Testing the largest local energy for a quartic potential in two dimensions

(a) A particle in two dimensions has H = −∇² + V with V = r⁴/2 + r²/4 + 2r (ħ²/2m = 1). E₀ is its lowest energy. The ground state has no node, so work among radial states. Here ∇²ψ = ψ″ + ψ′/r, with weight r. Let φ > 0 have −φ′/φ = W, where W = r/2 − 3r²/2. Prove or refute the claim E₀ ≤ sup Hφ/φ.
(b) A particle in two dimensions has H = −∇² + V with V = r⁴/2 + r²/4 + 2r (ħ²/2m = 1). E₀ is its lowest energy with angular momentum ℓ = 1. Writing ψ = re^(iθ)f(r) makes f a radial function in 4 dimensions, with ∇²f = f″ + 3f′/r and weight r³. Let φ > 0 stand for f and have −φ′/φ = W, where W = r/2 − 3r²/2. Prove or refute the claim E₀ ≤ sup Hφ/φ.

Bounds are rounded outwards (lower ones down, upper ones up). Gaps and percentages come from the rounded numbers as printed.

(a) The local energy is U = Hφ/φ = V + div W − W², where div W = W′ + W/r. Here
  div W = 1 − 9r/2 and W² = 9r⁴/4 − 3r³/2 + r²/4
  U = −7r⁴/4 + 3r³/2 − 5r/2 + 1
  1 − U = 7r⁴/4 − 3r³/2 + 5r/2 = r(r − 4/3)²(7r/4 + 45/32) + 169r³/96 + 23r²/36 ≥ 0
so sup U ≤ 1. That would bound E₀ if φ were a trial state, but it is not normalizable.

The other half of Barta's inequality, E₀ ≥ inf U, holds for any other W too, and needs no decay. With W = ar, U = r⁴/2 + (1/4 − a²)r² + 2r + 2a, and inf U is largest near a = 1.62. For W = 8r/5,
  div W = 16/5 and W² = 64r²/25
  U = r⁴/2 − 231r²/100 + 2r + 16/5
  U − 19/6 = r⁴/2 − 231r²/100 + 2r + 1/30 = r(r − 5/4)²(r/2 + 5/4) + 27r²/800 + 3r/64 + 1/30 ≥ 0
so E₀ ≥ 19/6 > 3.166. That exceeds 1, so the claim is false.

Upper bound. The state ψ = e^(−a²r²/2) has ⟨rⁿ⁺²⟩/⟨rⁿ⟩ = (n + 2)/(2a²) and ⟨r⟩ = √π/(2a), and kinetic energy a². So ⟨H⟩ = a² + 1/a⁴ + 1/(4a²) + √π/a, which has a minimum near a = 1.27, and a = 4/3 gives E₀ ≤ 16/9 + 81/256 + 9/64 + 3√π/4 < 3.565.

So 3.166 ≤ E₀ ≤ 3.565, a gap of 11% of the zero-point energy. Numerically (uncertified) E₀ ≈ 3.5447. On the same scale the lower bound misses it by 11%, and the upper by 0.57%.

(b) The local energy is U = Hφ/φ = V + div W − W², where div W = W′ + 3W/r. Here
  div W = 2 − 15r/2 and W² = 9r⁴/4 − 3r³/2 + r²/4
  U = −7r⁴/4 + 3r³/2 − 11r/2 + 2
  2 − U = 7r⁴/4 − 3r³/2 + 11r/2 = (7/4)r²(r − 2)² + (11/2)r(r − 1)² + 4r² ≥ 0
so sup U ≤ 2. That would bound E₀ if φ were a trial state, but it is not normalizable.

With W = ar, U = r⁴/2 + (1/4 − a²)r² + 2r + 4a, and inf U is largest near a = 1.62. For W = 5r/3,
  div W = 20/3 and W² = 25r²/9
  U = r⁴/2 − 91r²/36 + 2r + 20/3
  U − 520/81 = r⁴/2 − 91r²/36 + 2r + 20/81 = (r − 4/3)²(r²/2 + 4r/3 + 5/36) ≥ 0
so E₀ ≥ 520/81 > 6.419. That exceeds 2, so the claim is false.

Upper bound. The state f = e^(−a²r²/2) has ⟨rⁿ⁺²⟩/⟨rⁿ⟩ = (n + 4)/(2a²) and ⟨r⟩ = 3√π/(4a), and kinetic energy 2a². So ⟨H⟩ = 2a² + 3/a⁴ + 1/(2a²) + 3√π/(2a), which has a minimum near a = 1.30, and a = 4/3 gives E₀ ≤ 32/9 + 243/256 + 9/32 + 9√π/8 < 6.781.

So 6.419 ≤ E₀ ≤ 6.781, a gap of 5.4% of the height above the bottom of the well. Numerically (uncertified) E₀ ≈ 6.7587. On the same scale the lower bound misses it by 5.0%, and the upper by 0.33%.